Bound states of a waveguide junction with three leads

· · · · A · · ·
· · · · B · · C
· ↑ · D E F G H
· I J K L · ↓ ·
← M · N · · · ·

The lettered columns are 3, 3, 3, 3, 3, 2 and 3 wide, and the rows, from the top, 3, 2, 2, 3 and 3 high. Each arrow continues its row or column to infinity. With hard walls, bound the eigenvalues λₙ of −∇² below the continuum.

Bounds are rounded outwards (lower ones down, upper ones up). Gaps and binding energies come from the printed numbers.

The leads are 2 and 3 wide, so the continuum's edge is π²/9 = 1.096623. Hersch's method gives each shared border its own number p, and adds p∫ψ² over that border to the energy on one side and −p∫ψ² on the other, which changes nothing in total. Each piece then separates into intervals with these Robin coefficients at their ends (∞ at walls), and λ₁ is at least the lowest piece's level. The table gives each interval's two coefficients and its ground state, with rounded constants and coordinates measured within the piece, and adds up the exact levels, each rounded down.

piece | x ends: ground state | y ends: ground state | level ≥
A | (∞, ∞): sin(πx/3) | (−0.8, ∞): sinh(0.786(3−y)) | 1.096 − 0.618 = 0.478
B | (∞, ∞): sin(πx/3) | (−0.79, 0.8): sinh(0.790(2−y) + 2.5) | 1.096 − 0.624 = 0.472
C | (∞, ∞): sin(πx/3) | (−0.86, ∞): sinh(0.790(2−y)) | 1.096 − 0.625 = 0.471
D | (∞, −0.12): sin(0.434x) | (−0.3, ∞): sin(0.526(2−y)) | 0.188 + 0.277 = 0.465
E | (0.12, 1.41): sin(0.492(3−x) + 0.34) | (−0.04, 0.79): sin(0.473(2−y) + 0.54) | 0.241 + 0.224 = 0.465
F | (−1.41, 1): cosh(1.41(3−x) + 0.89) | (∞, ∞): sin(πy/2) | −1.989 + 2.467 = 0.478
G | (−1, 0.89): cosh(1.00(2−x) + 1.4) | (1.41, ∞): sin(1.22(2−y)) | −1.005 + 1.476 = 0.471
H | (−0.89, ∞): sinh(0.881(3−x)) | (∞, 0.86): sin(1.11y) | −0.777 + 1.241 = 0.464
I | (∞, −0.15): sin(0.405x) | (0.47, 0.79): cos(0.554y − 0.70) | 0.164 + 0.307 = 0.471
J | (0.15, −0.78): cosh(0.789x + 0.19) | (∞, ∞): sin(πy/3) | −0.624 + 1.096 = 0.472
K | (0.78, 0.15): sin(0.454x + 0.53) | (0.8, 0.3): sin(0.511y + 0.57) | 0.206 + 0.261 = 0.467
L | (−0.15, ∞): sin(0.405(3−x)) | (∞, 0.04): sin(0.548y) | 0.164 + 0.300 = 0.464
M | (0.79, ∞): sin(0.786(3−x)) | (∞, −0.47): sinh(0.385y) | 0.618 − 0.149 = 0.469
N | (∞, ∞): sin(πx/3) | (∞, −0.8): sinh(0.786y) | 1.096 − 0.618 = 0.478

The leads at I and M, with p = −0.79, have π²/9 − 0.79² ≥ 0.472 and the lead at G, with p = −1.41, has π²/4 − 1.41² ≥ 0.479. So λ₁ ≥ 0.464.

Cutting off a lead 1.5 widths down with a Robin wall of coefficient κ leaves a tail that costs at least its threshold minus κ². So λₙ is at least the smaller of that and the cut region's n-th level, which finite elements bound by Lehmann–Goerisch. The same functions, with tails that decay at the rate κ, give upper bounds. Binding is the edge minus the upper bound.

n | widest lead's κ | lower | upper | binding/edge | gap/binding
1 | 0.7578 | 0.522170 | 0.522177 | 52.4% | 0.0012%
2 | 0.5009 | 0.845602 | 0.845653 | 22.9% | 0.020%
3 | 0.3829 | 0.949881 | 0.949914 | 13.4% | 0.022%

Neumann cuts 0.5 widths down the leads (Robin ones in narrower leads) leave level 4 at or above 1.104, so exactly three levels lie below the edge. The maps give the trial probabilities in percent (uncertified), with the sign of ψ, or ± where both signs matter.

n = 1, with under 1% in the leads:
 ·  ·  · <1  ·  ·  ·
 ·  ·  ·  2  ·  · <1
 ·  · 12 16 <1 <1 <1
<1  2 42 24  ·  ·  ·
<1  ·  2  ·  ·  ·  ·

n = 2, with 11% in the leads:
  ·   ·   ·  <1   ·   ·   ·
  ·   ·   ·  −1   ·   ·  <1
  ·   ·  <1  −2  <1  <1  <1
+51 +14  +2  −1   ·   ·   ·
+18   ·  <1   ·   ·   ·   ·

n = 3, with 2% in the leads:
  ·   ·   ·  −1   ·   ·   ·
  ·   ·   ·  −9   ·   ·  <1
  ·   ·  ±2 −28  −1  <1  <1
 −4  +6 +30  −8   ·   ·   ·
 −3   ·  +6   ·   ·   ·   ·